How many s, p, d, f and g electrons does the protactinium atom have?

The protactinium atom has 91 electrons and a fixed nucleus, with H = Σᵢ(−½∇ᵢ² − 91/rᵢ) + W (continuum, nonrelativistic, atomic units), where W sums 1/rᵢⱼ over 4095 pairs. Let n count the electrons with orbital angular momentum l. Bound ⟨n⟩ in an exact ground state, of energy E.

Bounds are rounded outwards (lower ones down, upper ones up). The gap and percentages come from the printed numbers.

The Hartree–Fock determinant [Rn] 5f³ 6d 7s ⁶L° gives E ≤ −25007. So for any number t, a lower bound L on H + tn gives, in the ground state, t⟨n⟩ ≥ L − E ≥ L + 25007. Smearing the 91 electrons to Gaussians of width s lowers their repulsion, and their difference from a screening charge (charges q shaped like exp(−r²/a²)) has a positive Coulomb energy. Dropping that square gives Onsager's inequality W ≥ Σᵢu(rᵢ) − D, with u(r) = maxₛ[Σq erf(r/√(a² + s²))/r − 1/(√(2π)s)] and D = ΣΣqq′/√(π(a² + a′²)). That leaves independent electrons, whose lowest levels we add up. At t = 0, (q, a) = (4, 0.024), (15.9, 0.09), (38.6, 0.28), (30.5, 0.95) gives D ≤ 9704.83 (the unrounded sum of self-energies near 266, 1121, 2123, 391 and cross terms near 770, 620, 145, 2355, 573, 1341). At a few radii, with one term for each Gaussian and the smeared electron's self-energy last, adding the terms as rounded:

r | best s | u(r) | screened charge 91 − ru
0.01 | 0.012 | 161 + 197 + 155 + 36 − 33 = 516 | 85.8
0.03 | 0.017 | 113 + 189 + 155 + 36 − 23 = 470 | 76.9
0.1 | 0.036 | 40.0 + 136.0 + 148.1 + 36.1 − 11.1 = 349.1 | 56.1
0.3 | 0.084 | 13.3 + 53.0 + 109.8 + 34.9 − 4.7 = 206.3 | 29.1
1 | 0.30 | 4.00 + 15.90 + 38.58 + 25.75 − 1.33 = 82.90 | 8.1
3 | 1.2 | 1.33 + 5.30 + 12.86 + 10.11 − 0.33 = 29.27 | 3.2
10 | 4.2 | 0.400 + 1.589 + 3.857 + 3.047 − 0.095 = 8.798 | 3.0

Lower bounds on the filled levels of −½∇² − 91/r + u are 1s² −3639.61, 2s² −634.96, 2p⁶ −615.96, 3s² −160.96, 3p⁶ −151.24, 3d¹⁰ −132.68, 4s² −40.92, 4p⁶ −36.37, 4d¹⁰ −27.78, 4f¹⁴ −15.82, 5s² −9.12, 5p⁶ −7.32, 5d¹⁰ −4.14, 6s² −1.56, 6p⁶ −1.12, 5f⁵ −0.59, so E ≥ −15716.75 − 9704.83 ≥ −25422. That gap, 415 or 1.7% of the upper bound's size, gets divided by t, so t can't be small, while a large t distorts the atom.

The term tn shifts every level of one l by t, so t > 0 bounds the count from below and t < 0 from above. Each time the screening is refitted and the levels are refilled. An l that the determinant leaves empty is only lowered. The table has the best t tried from a round series, and, if that gives information, a smaller and a larger one.

l | t | L | count
s | 100 | −24721 | ≥ 2.8
s | 200 | −24193 | ≥ 4.0
s | 500 | −22993 | ≥ 4.0
s | −20 | −25947 | ≤ 47.0
s | −50 | −27140 | ≤ 42.7
s | −100 | −29805 | ≤ 48.0
p | 70 | −24306 | ≥ 10.0
p | 150 | −23346 | ≥ 11.0
p | 300 | −22352 | ≥ 8.8
p | −20 | −26276 | ≤ 63.5
p | −50 | −27896 | ≤ 57.8
p | −100 | −31305 | ≤ 63.0
d | 70 | −24351 | ≥ 9.3
d | 150 | −23555 | ≥ 9.6
d | 300 | −23424 | ≥ 5.2
d | −20 | −26343 | ≤ 66.8
d | −50 | −28106 | ≤ 62.0
d | −100 | −31585 | ≤ 65.8
f | 3000 | −25082 | ≥ −0.1 (no information)
f | −20 | −26185 | ≤ 58.9
f | −50 | −27639 | ≤ 52.7
f | −100 | −30706 | ≤ 57.0
g | −15 | −25688 | ≤ 45.4
g | −30 | −26170 | ≤ 38.8
g | −70 | −28072 | ≤ 43.8

With the s levels raised by 200, (q, a) = (3.6, 0.023), (14.3, 0.083), (35.4, 0.26), (35.9, 0.88) gives D ≤ 9416.88 and, per electron, the lower bounds 1s² −3448.52, 2p⁶ −623.66, 2s² −442.42, 3p⁶ −157.08, 3d¹⁰ −138.91, 4p⁶ −39.41, 4d¹⁰ −30.88, 4f¹⁴ −19.12, 5p⁶ −7.85, 5d¹⁰ −4.53, 6p⁶ −1.04, 5f¹³ −0.65, so H + tn ≥ −14775.45 − 9416.88 ≥ −24193. Compared with t = 0, the filling has 8 more in 5f, with 2 fewer in 3s, 2 fewer in 4s, 2 fewer in 5s and 2 fewer in 6s. Hence the s count is ≥ (−24193 + 25007)/200 ≥ 4.0.

With the p levels lowered by 50, (q, a) = (4.6, 0.026), (19.5, 0.1), (31.4, 0.34), (29.6, 2.4) gives D ≤ 7319.06 and, per electron, the lower bounds 1s² −3678.33, 2p⁶ −705.14, 2s² −674.55, 3p⁶ −240.90, 3s² −200.55, 3d¹⁰ −172.62, 4p⁶ −119.20, 5p⁶ −79.88, 4s² −73.66, 6p⁶ −64.25, 4d¹⁰ −61.01, 7p⁶ −56.77, 8p⁶ −53.12, 9p⁶ −51.54, 10p⁶ −50.93, 11p⁶ −50.63, 12p³ −50.47, so H + tn ≥ −20576.05 − 7319.06 ≥ −27896. Compared with t = 0, the filling has 6 more in 7p, 6 more in 8p, 6 more in 9p, 6 more in 10p, 6 more in 11p and 3 more in 12p, with 14 fewer in 4f, 2 fewer in 5s, 10 fewer in 5d, 5 fewer in 5f and 2 fewer in 6s. Hence the p count is ≤ (−27896 + 25007)/(−50) ≤ 57.8.

With the f levels lowered by 50, (q, a) = (5.5, 0.029), (22.7, 0.12), (30.9, 0.36), (28.8, 1.6) gives D ≤ 8335.73 and, per electron, the lower bounds 1s² −3666.72, 2s² −658.95, 2p⁶ −640.02, 3s² −182.33, 3p⁶ −172.69, 3d¹⁰ −154.57, 4f¹⁴ −84.49, 5f¹⁴ −60.22, 4s² −58.92, 4p⁶ −54.43, 6f¹⁴ −52.56, 7f¹³ −50.66, so H + tn ≥ −19302.74 − 8335.73 ≥ −27639. Compared with t = 0, the filling has 9 more in 5f, 14 more in 6f and 13 more in 7f, with 10 fewer in 4d, 2 fewer in 5s, 6 fewer in 5p, 10 fewer in 5d, 2 fewer in 6s and 6 fewer in 6p. Hence the f count is ≤ (−27639 + 25007)/(−50) ≤ 52.7.

Taking the best rows, and that each count lies between 0 and 91:

l | determinant | certified
s | 2 + 2 + 2 + 2 + 2 + 2 + 1 | 4.0 to 42.7
p | 6 + 6 + 6 + 6 + 6 | 11.0 to 57.8
d | 10 + 10 + 10 + 1 | 9.6 to 62.0
f | 14 + 3 | 0.0 to 52.7
g | 0 | 0.0 to 38.8

The lower bounds account for 24.6 of the 91 electrons, or 27%. The table shows a positive mean count for s, p and d, and leaves that open for f and g.